Ground-space overlaps and the gap of a 5-state chain with a matrix-product ground state

On an infinite chain with the states |0⟩, |1⟩, |2⟩, |3⟩, |4⟩, Ω has amplitudes ⋯A(s₁)A(s₂)⋯, where
A(0) = [[1,0,0], [0,1,0], [0,0,−1]]
A(1) = [[0,1,0], [0,0,1], [1,0,0]]
A(2) = [[0,0,1], [1,0,0], [0,−1,0]]
A(3) = [[0,0,0], [0,1,0], [0,0,−1]]
A(4) = [[0,1,0], [0,0,0], [0,0,0]]
In H = Σhᵢ, each h projects 2 adjacent sites on the kernel of their density matrix in Ω. Bound the bulk gap Δ.

All bounds are rounded outwards (lower ones down, upper ones up). Percentages come from the printed bounds.

The entries of A(s₁)A(s₂) give the 2-site states that occur in Ω:
(1,1): |00⟩ + |12⟩ + |21⟩ + |42⟩
(1,2): |01⟩ + |04⟩ + |10⟩ + |13⟩ − |22⟩ + |40⟩ + |43⟩
(1,3): |02⟩ + |11⟩ − |20⟩ − |23⟩ + |41⟩
(2,1): |02⟩ + |11⟩ + |20⟩ + |32⟩
(2,2): |00⟩ + |03⟩ − |12⟩ + |21⟩ + |24⟩ + |30⟩ + |33⟩
(2,3): |01⟩ − |10⟩ − |13⟩ + |22⟩ + |31⟩
(3,1): −|01⟩ + |10⟩ − |22⟩ − |31⟩
(3,2): |02⟩ + |11⟩ + |14⟩ − |20⟩ − |23⟩ + |32⟩
(3,3): |00⟩ + |03⟩ + |12⟩ − |21⟩ + |30⟩ + |33⟩
They span 9 of 25 dimensions. Products of length 2 span all 3×3 matrices and 3 sites have exactly 9 zero-energy states. So on any longer stretch those differ only by their end indices, and Ω is the infinite chain's only one.

Lower bounds. Let εₘ be the least nonzero level of m consecutive terms with open ends. Terms more than 1 apart commute, so their products are ≥ 0, and ‖h‖ ≤ 1. Squaring the block and adding its translates, as Knabe did, then gives Δ ≥ (mεₘ − 1)/(m − 1), which no length below makes positive. A semidefinite program also looks for a γ for which H² − γH splits into positive m-term pieces and positive distant products, so Δ ≥ γ.
m | largest matrix | εₘ ≥ | unknowns in the program | γ | seconds
2 | 42 | 0.0819 | 42 | fails (≈ −0.61) | 0.08
3 | 209 | 0.0748 | 2189 | fails (≈ −0.018) | 5

The transfer map E(X) = ΣA(s)XA(s)ᵀ is [[1,2,1], [1,2,1], [1,1,2]] on X₁₁,X₂₂,X₃₃ and [[1,1,1], [−1,−2,1], [1,−1,−1]] on X₁₂,X₂₃,X₃₁ (likewise transposed). From x(x − 1)(x − 4)(x³ + 2x² − 6)² = 0 its top eigenvalue is λ = 4, with left eigenvector L = diag(3, 5, 4) and right R = diag(1, 1, 1). The next in modulus is 2.116e^(±0.79πi), so the correlation length is 1.57.

Inner products of n-site ground states are entries of Eⁿ, here block by block:
E²: [[4,7,5], [4,7,5], [4,6,6]]; [[1,−2,1], [2,2,−4], [1,4,1]]
E³: [[16,27,21], [16,27,21], [16,26,22]]; [[4,4,−2], [−4,2,8], [−2,−8,4]]
They fix δ = ‖G_XY G_YZ − G_XYZ‖, where G projects on the zero-energy states of adjacent stretches X, Y, Z. Following Fannes, Nachtergaele and Werner, cover the chain by blocks XY of m terms, s = |X| = |Z| sites apart. Each is at least εₘ(1 − G), and those projectors add up to an operator with gap at least 1 − 2δ. Averaging over the s placements gives Δ ≥ (s/m)εₘ(1 − 2δ):
2+1+2 sites: δ ≤ 0.816, no bound
2+2+2 sites: δ ≤ 0.455, Δ ≥ (2/3)·0.0748·0.09 ≥ 0.00448
Nachtergaele's martingale method instead sorts an excitation by the leftmost site Z at which it leaves the ground space. If YZ has n sites and m terms, X is infinite and δ√n < 1, then Δ ≥ εₘ(1 − δ√n)²/m:
∞+2+1 sites: δ ≤ 0.475, δ√3 ≤ 0.823, Δ ≥ 0.0819·0.177²/2 ≥ 0.00128
∞+3+1 sites: δ ≤ 0.266, δ√4 ≤ 0.532, Δ ≥ 0.0748·0.468²/3 ≥ 0.00546

One site has density matrix [[4,0,0,3,0], [0,4,0,0,1], [0,0,4,0,0], [3,0,0,3,0], [0,1,0,0,1]]/16. A single mode Σₓe^(ikx)(Oₓ − ⟨O⟩)Ω is orthogonal to Ω, so Δ is at most its energy f/S, where f and S are the Fourier sums over all x of ⟨O₀†HOₓ⟩ and of the connected Cₓ = ⟨O₀†Oₓ⟩. The 9 best distinct bounds from the |s⟩⟨t|, with k the best multiple of π/2 or π/3 for each O:
O | ⟨O⟩ | C₀, C₁, C₂ | f | k | S | Δ ≤
|0⟩⟨4| | 0 | 1/16, 1/64, 1/256 | 0.06307 + (15/1144) cos k | 0 | 19/180 | 0.722
|1⟩⟨0| | 0 | 1/4, −1/32, 3/256 | 0.2047 − 0.007185 cos k | π | 49/152 | 0.658
|1⟩⟨2| | 0 | 1/4, −1/32, −11/768 | 0.2112 − 0.02279 cos k | 2π/3 | 141/422 | 0.667
|1⟩⟨3| | 0 | 3/16, −5/192, −1/256 | 0.1424 − 0.01188 cos k | 2π/3 | 0.2262 | 0.656
|1⟩⟨4| | 1/16 | 15/256, −1/256, 0 | 0.0524 + (1/368) cos k | π | 17/256 | 0.749
|2⟩⟨0| | 0 | 1/4, −1/96, 1/192 | 0.1975 − 0.03128 cos k | 0 | 53/216 | 0.678
|2⟩⟨1| | 0 | 1/4, −1/32, −11/768 | 0.1994 − 0.002610 cos k | 2π/3 | 141/422 | 0.601
|2⟩⟨3| | 0 | 3/16, −1/48, −1/128 | 0.13808 − (43/1056) cos k | π/3 | 0.17061 | 0.690
|2⟩⟨4| | 0 | 1/16, 0, −1/256 | 0.0537 + (1/368) cos k | 2π/3 | 255/3376 | 0.693
Optimizing a plane wave of one tensor that replaces the A's on 1, 2, 3 sites (36, 180, 900 parameters, 7 s) gives Δ ≤ 0.0829, 0.0674, 0.0653 at k = 13π/16.

So 0.00546 ≤ Δ ≤ 0.0653, a width of 92% of the upper bound. Overlapping blocks reach 6.9% of the upper bound, and the martingale method 8.4%.